Pairing of 10 active electrons in levels of a ring: quasi-spin bounds

The model keeps four levels (m=0, m=±1, m=±2, m=±3) at ε = 0, 1, 4, 9 (in model units), with room for Ω = 1, 2, 2, 2 time-reversed pairs. All 10 electrons are paired (seniority 0). With p_j pairs in level j, and S₊ = Σ S_j₊ creating a pair in any state,
H = 2 p₂ + 8 p₃ + 18 p₄ − G S₊S₋, G = 3.
Bound the lowest energy E in this sector.

Bounds are rounded outwards (lower ones down, upper ones up), and the terms that go into them to the safe side. Gaps come from the printed numbers, unless stated otherwise.

The levels are quasi-spins 1/2, 1, 1, 1, with S_j₊S_j₋ = p_j(Ω_j − p_j + 1). The Fermi sea p = (1, 2, 2, 0) gives E ≤ 20 − 3·(1·1 + 2·1 + 2·1) = 5. The total quasi-spin is ≤ 7/2, so its Casimir gives S₊S₋ ≤ 5·3 = 15 and E ≥ 20 − 3·15 = −25. The state φ that attains 15 fills each level to 5/7, and has energy (5/7)·56 − 45 ≤ −5.00.

Cauchy–Schwarz. Here the hole ordering S₊S₋ = S₋S₊ + 3 does better. With weights w = 0.103, 0.222, 0.285, 0.39 of sum 1, S₋S₊ ≤ Σ S_j₋S_j₊/w_j, so H ≥ Σ f_j(p_j) − 9 with convex f_j:
f₁ = −(3/0.103)(p + 1)(1 − p), increments 29.13
f₂ = 2 p − (3/0.222)(p + 1)(2 − p), increments 2.00, 29.03
f₃ = 8 p − (3/0.285)(p + 1)(2 − p), increments 8.00, 29.05
f₄ = 18 p − (3/0.39)(p + 1)(2 − p), increments 18.00, 33.38
The 5 smallest increments end at 29.05 (next: 29.13) and give p = (0, 2, 2, 1), so E ≥ −29.127 + 4 + 16 + 2.615 − 9 ≥ −15.52.

Schur complement. The state φ draws 5 of 7 places without replacement, so its energy variance is (5·2/6)·[784/7 − (56/7)²] ≤ 80. Orthogonal to φ the quasi-spin is ≤ 5/2, so S₊S₋ ≤ 4·2 and H ≥ 20 − 3·8 = −4. The lower root of (−5 − E)(−4 − E) = 80 gives E ≥ −13.46.

Two-level pieces. Write H as a sum of three pieces, each with one step of the spectrum and a share of G, so that E is at least the sum of their minima. With q pairs above level k, a piece is tridiagonal in q, for two quasi-spins that Perron–Frobenius makes maximal.
k | piece | quasi-spins | q | lowest ≥
1 | 2 q − 0.06 S₊S₋ | 1/2, 3 | 4 to 5 | 7.203
2 | 6 q − 0.93 S₊S₋ | 3/2, 2 | 2 to 4 | 1.264
3 | 10 q − 2.01 S₊S₋ | 5/2, 1 | 0 to 2 | −18.682
Piece 1 has diagonal (7.22, 9.4) and off-diagonal −0.06·(√10). Shifted by −7.203, its pivots are 0.0170, 0.079 > 0.
Piece 2 has diagonal (3.63, 8.7, 17.49) and off-diagonal −0.93·(√18, 4). Shifted by −1.264, its pivots are 2.37, 0.856, 0.060 > 0.
Piece 3 has diagonal (−10.05, −10.1, −2.11) and off-diagonal −2.01·(√10, 4). Shifted by 18.682, its pivots are 8.63, 3.90, 0.0041 > 0.
Summing all three, E ≥ −10.22.

Barta. No off-diagonal element of H is positive, so E is at least the least local energy Hψ/ψ of any ψ > 0. With the amplitude Π x_j^p_j on each placement of the 5 pairs, Hψ/ψ = Σ 2ε_j p_j − G[5 + (Σ p_j/x_j)(Σ (Ω_j − p_j) x_j)]. For x = 1, 0.936, 0.745, 0.428, the five lowest of the 9 fillings p and the highest are
(1, 2, 2, 0): 20 − 3·(5 + 5.8214·0.856) ≥ −9.95
(0, 1, 2, 2): 54 − 3·(5 + 8.426·1.936) ≥ −9.94
(1, 0, 2, 2): 52 − 3·(5 + 8.358·1.872) ≥ −9.94
(1, 2, 0, 2): 40 − 3·(5 + 7.8097·1.49) ≥ −9.91
(1, 1, 1, 2): 46 − 3·(5 + 8.084·1.681) ≥ −9.77
(0, 2, 2, 1): 38 − 3·(5 + 7.158·1.428) ≥ −7.67
So E ≥ −9.95.

The projected BCS state (S₁₊ + 0.93 S₂₊ + 0.72 S₃₊ + 0.41 S₄₊)⁵|0⟩/5! has a squared norm of about 0.800, the t⁵ coefficient of (1 + t) (1 + 0.8649 t)² (1 + 0.5184 t)² (1 + 0.1681 t)². It has ⟨p⟩ ≈ 0.872, 1.71, 1.53, 0.892 and, from unrounded values, Σ 2ε_j⟨p_j⟩ ≤ 31.7088 and ⟨S₊S₋⟩ ≥ 13.58066, so E ≤ 31.7088 − 3·13.58066 ≤ −9.033. Barta's least and greatest local energies Hψ/ψ for a converged ψ > 0 (9 components, 10 ms) give −9.052 ≤ E ≤ −9.051, with ⟨p⟩ ≈ 0.872, 1.70, 1.53, 0.894. That upper bound is a gain of 14.051 on the sea, of which this projected state misses 0.13%.

The column G = 3 gives the gap from each lower bound above to −9.051, as a share of that gain. The other two use their own gains, and retuned, unrounded bounds.
method | G = 0.75 | G = 3 | G = 12 | time
Casimir | 1180% | 114% | 19% | <1 ms
Cauchy–Schwarz | 2.3% | 46% | 24% | 30 ms
Schur | 1004% | 31% | 0.25% | <1 ms
two-level pieces | 47% | 8.3% | 0.37% | 40 ms
Barta | 67% | 6.4% | 0.21% | 10 ms